Two coupled potential curves

(a) A particle on the line with two internal states has H = −d²/dx² + [[V₁, C], [C, V₂]] (ħ²/2m = 1), with V₁ = 4x², V₂ = 4x² − 6x and C = 3x. Enclose its lowest energy E₀.
(b) As in (a), with V₂ = 4x² − 6x + 1.
(c) As in (a), with V₂ = 4x² − 6x + 4.

Bounds are rounded outwards (lower ones down, upper ones up). Gaps and percentages come from the rounded numbers as printed.

(a) Each channel obeys −d²/dx² ≥ W′ − W² with a W of its own. So with Uᵢ = Vᵢ + Wᵢ′ − Wᵢ², H ≥ E if U₁ > E and (U₁ − E)(U₂ − E) ≥ C² everywhere.

Take W₁ = W₂ = 3x/2 − 1, and E = −7/3. Then
  U₁ − E = 7x²/4 + 3x + 17/6 = (7/4)(x + 6/7)² + 65/42
  U₂ − E = 7x²/4 − 3x + 17/6
  (U₁ − E)(U₂ − E) − C² = 49x⁴/16 − 97x²/12 + 289/36 = (49/16)(x² − 194/147)² + 132/49
so E₀ ≥ −7/3 > −2.3334.

Take W₁ = x − 3/4 and W₂ = 7x/4 − 3/2, and E = −7/4. Then
  U₁ − E = 3x² + 3x/2 + 35/16 = 3(x + 1/4)² + 2
  U₂ − E = 15x²/16 − 3x/4 + 5/4
  (U₁ − E)(U₂ − E) − C² = 45x⁴/16 − 27x³/32 − 1107x²/256 + 15x/64 + 175/64 = (45/16)(x² − 3x/20 − 4/5)² + (9/80)(x − 47/24)² + 515/1024
so E₀ ≥ −7/4 = −1.75.

Upper bound. Put exp(−a(x − bᵢ)²/2) in channel i, with overlap exp(−a(b₁ − b₂)²/4). For a = 2, b₁ = 7/8 and b₂ = 7/8, the channels' energies are 1 + 1 + 49/16 = 81/16 and 1 + 1 − 35/16 = −3/16, and their coupling is 21/8. So E₀ ≤ 39/16 − √((21/8)² + 441/64) = 39/16 − 21√2/8 < −1.2748.

So −1.7500 ≤ E₀ ≤ −1.2748, a gap of 24% of the height above the lower adiabatic curve's minimum (2.00). Numerically (uncertified) E₀ ≈ −1.27849. On the same scale the lower bounds −2.3334 and −1.7500 miss it by 53% and 24%, and the upper by 0.18%.

(b) Take W₁ = W₂ = x − 1, and E = −5/3. Then
  U₁ − E = 3x² + 2x + 5/3 = 3(x + 1/3)² + 4/3
  U₂ − E = 3x² − 4x + 8/3
  (U₁ − E)(U₂ − E) − C² = 9x⁴ − 6x³ − 4x² − 4x/3 + 40/9 = 9(x² − x/3 − 1/3)² + (x − 5/3)² + 2/3
so E₀ ≥ −5/3 > −1.667.

Take W₁ = 2x/3 − 2/3 and W₂ = 5x/3 − 4/3, and E = −7/6. Then
  U₁ − E = 32x²/9 + 8x/9 + 25/18 = (32/9)(x + 1/8)² + 4/3
  U₂ − E = 11x²/9 − 14x/9 + 37/18
  (U₁ − E)(U₂ − E) − C² = 352x⁴/81 − 40x³/9 − 223x²/162 − x/3 + 925/324 = (352/81)(x² − 45x/88 − 1/2)² + (1633/891)(x − 99/142)² + 3365/3834
so E₀ ≥ −7/6 > −1.167.

For a = 2, b₁ = 5/6 and b₂ = 5/6, the channels' energies are 1 + 1 + 25/9 = 43/9 and 1 + 1 − 11/9 = 7/9, and their coupling is 5/2. So E₀ ≤ 25/9 − √(2² + 25/4) = 25/9 − √41/2 < −0.423.

So −1.167 ≤ E₀ ≤ −0.423, a gap of 37% of the height above the lower adiabatic curve's minimum (1.99). Numerically (uncertified) E₀ ≈ −0.4515. On the same scale the lower bounds −1.667 and −1.167 miss it by 61% and 36%, and the upper by 1.4%.

(c) Take W₁ = W₂ = x − 1/2, and E = 1/2. Then
  U₁ − E = 3x² + x + 1/4 = (x + 1/2)² + 2x²
  U₂ − E = 3x² − 5x + 17/4
  (U₁ − E)(U₂ − E) − C² = 9x⁴ − 12x³ − x²/2 + 3x + 17/16 = 9(x² − 2x/3 − 1/4)² + 1/2
so E₀ ≥ 1/2 = 0.5.

Take W₁ = x − 1/4 and W₂ = 7x/4 − 5/4, and E = 3/4. Then
  U₁ − E = 3x² + x/2 + 3/16 = 3(x + 1/12)² + 1/6
  U₂ − E = 15x²/16 − 13x/8 + 55/16
  (U₁ − E)(U₂ − E) − C² = 45x⁴/16 − 141x³/32 + 173x²/256 + 181x/128 + 165/256 = (45/16)(x² − 47x/60 − 1/4)² + (5/96)(x + 3)² + 73x²/240
so E₀ ≥ 3/4 = 0.75.

For a = 2, b₁ = 1/2 and b₂ = 1, the channels' energies are 1 + 1 + 1 = 3 and 1 + 1 + 2 = 4, and their coupling is 9e^(−1/8)/4. So E₀ ≤ 7/2 − √((1/2)² + 81e^(−1/4)/16) < 1.46.

So 0.75 ≤ E₀ ≤ 1.46, a gap of 45% of the height above the lower adiabatic curve's minimum (1.57). Numerically (uncertified) E₀ ≈ 1.300. On the same scale the lower bounds 0.50 and 0.75 miss it by 51% and 35%, and the upper by 10%.